The best order of 9 unequal screened charges in a quartic well

9 classical particles move on the x axis: 6 of kind A (charge q = 2, trap energy 0.5x⁴), 1 of kind B (charge q = 4, trap energy x⁴) and 2 of kind C (charge q = 9, trap energy 2.25x⁴). A pair at distance r adds qq′ exp(−r)/r. Find the order in the ground state, and enclose its energy E₀.

Bounds, including the cost of other orders, are rounded outwards (lower ones down, upper ones up), and the closest rival's energy down and its slack up. Percentages come from the printed bounds.

In a fixed order each pair energy is convex in x′ − x, so it lies above its tangent at trial positions, a constant force qq′ e⁻ʳ(1 + r)/r². The particles then decouple. With G the net force on one from the others, minimizing qx⁴/4 − Gx gives E ≥ E_trial − Σ [qx⁴/4 − Gx + ¾(G⁴/q)^(1/3)] for that whole order. Take AACABACAA at −2.394, −1.935, −1.218, −0.518, 0, 0.518, 1.218, 1.935, 2.394. For each later particle, a row gives the distance, the pair energy and the force on that particle.
A₁ | 0.459, 5.50689, 17.504 | 1.176, 4.7221, 8.737 | 1.876, 0.32666, 0.501 | 2.394, 0.30498, 0.432 | 2.912, 0.07468, 0.1 | 3.612, 0.13454, 0.172 | 4.329, 0.01218, 0.015 | 4.788, 0.00696, 0.008
A₂ | 0.717, 12.25644, 29.35 | 1.417, 0.68438, 1.167 | 1.935, 0.5971, 0.906 | 2.453, 0.14029, 0.197 | 3.153, 0.2439, 0.321 | 3.87, 0.02156, 0.027 | 4.329, 0.01218, 0.015
C₃ | 0.7, 12.76934, 31.011 | 1.218, 8.74348, 15.922 | 1.736, 1.82721, 2.88 | 2.436, 2.90982, 4.104 | 3.153, 0.2439, 0.321 | 3.612, 0.13454, 0.172
A₄ | 0.518, 9.20017, 26.961 | 1.036, 1.37016, 2.693 | 1.736, 1.82721, 2.88 | 2.453, 0.14029, 0.197 | 2.912, 0.07468, 0.1
B₅ | 0.518, 9.20017, 26.961 | 1.218, 8.74348, 15.922 | 1.935, 0.5971, 0.906 | 2.394, 0.30498, 0.432
A₆ | 0.7, 12.76934, 31.011 | 1.417, 0.68438, 1.167 | 1.876, 0.32666, 0.501
C₇ | 0.717, 12.25644, 29.35 | 1.176, 4.7221, 8.737
A₈ | 0.459, 5.50689, 17.504
particle | G | qx³ | slack
A₁ | −27.469 | −27.441 | 1.1×10⁻⁵
A₂ | −14.479 | −14.49 | 2.8×10⁻⁶
C₃ | −16.323 | −16.262 | 4.6×10⁻⁵
A₄ | −0.152 | −0.278 | 0.0056
B₅ | 0 | 0 | 0
A₆ | 0.152 | 0.278 | 0.0056
C₇ | 16.323 | 16.262 | 4.6×10⁻⁵
A₈ | 14.479 | 14.49 | 2.8×10⁻⁶
A₉ | 27.469 | 27.441 | 1.1×10⁻⁵
The rows' pair energies sum to 11.08899 + 13.95585 + 26.62829 + 12.61251 + 18.84573 + 13.78038 + 16.97854 + 5.50689, and the trap adds 56.84208. The minimum for AACABACAA is therefore in [176.227, 176.240].

trial for AACABACAA | lower | upper | gap/E₀
equal spacing 0.6 from −2.4, matched to the equilibrium | 53 | 182 | 73%
equilibrium rounded to 0.1 | 172.9 | 176.6 | 2.1%
equilibrium rounded to 0.01 | 175.88 | 176.26 | 0.22%
equilibrium rounded to 0.001 | 176.227 | 176.240 | 0.0074%

The closest rival, AACAABCAA, taken at −2.394, −1.935, −1.219, −0.527, −0.126, 0.382, 1.219, 1.936, 2.396, has the unbalanced forces −0.031, −0.051, 0.145, −0.08, −0.013, −0.005, −0.004, 0.127, −0.105, so it can't go below its energy less its slack, 176.607 − 0.004 = 176.603. Certifying all 128 orders (up to reflection) at their equilibria, in interval arithmetic, took 0.4 s. The table has the lowest 14 and the highest two.
rank | order | spacings | E, at least
1 | AACABACAA | 0.46, 0.72, 0.70, 0.52, 0.52, 0.70, 0.72, 0.46 | 176.2391
2 | AACAABCAA | 0.46, 0.72, 0.69, 0.40, 0.51, 0.84, 0.72, 0.46 | 176.606
3 | AAACABCAA | 0.44, 0.41, 0.69, 0.71, 0.53, 0.85, 0.72, 0.46 | 176.721
4 | AAACBACAA | 0.44, 0.41, 0.69, 0.85, 0.53, 0.71, 0.72, 0.46 | 176.755
5 | AABCAACAA | 0.45, 0.52, 0.83, 0.71, 0.41, 0.70, 0.72, 0.46 | 176.960
6 | AACAACABA | 0.46, 0.72, 0.70, 0.41, 0.71, 0.69, 0.51, 0.57 | 177.039
7 | AACAAACBA | 0.46, 0.72, 0.69, 0.40, 0.40, 0.69, 0.84, 0.58 | 177.066
8 | AAACAACBA | 0.44, 0.41, 0.69, 0.71, 0.42, 0.71, 0.85, 0.58 | 177.113
9 | AABACACAA | 0.44, 0.51, 0.51, 0.70, 0.73, 0.73, 0.72, 0.46 | 177.34
10 | AAACACBAA | 0.44, 0.41, 0.69, 0.73, 0.74, 0.84, 0.52, 0.45 | 177.37
11 | AAACACABA | 0.44, 0.41, 0.69, 0.73, 0.74, 0.70, 0.52, 0.57 | 177.43
12 | AAACBCAAA | 0.44, 0.41, 0.69, 0.87, 0.87, 0.69, 0.41, 0.44 | 177.44
13 | AAACABACA | 0.44, 0.40, 0.69, 0.70, 0.52, 0.51, 0.70, 0.80 | 177.58
14 | AACAABACA | 0.46, 0.71, 0.68, 0.40, 0.50, 0.51, 0.69, 0.79 | 177.58
127 | CAAAAABAC | 0.66, 0.37, 0.36, 0.36, 0.36, 0.47, 0.49, 0.68 | 187.95
128 | CAAAAAABC | 0.66, 0.37, 0.36, 0.36, 0.36, 0.36, 0.47, 0.81 | 188.54
The first equilibrium's energy is at most 176.2392. So 176.2391 ≤ E₀ ≤ 176.2392, and the ground state is AACABACAA. Any inequivalent order costs at least 0.36 more, about 0.20% of E₀.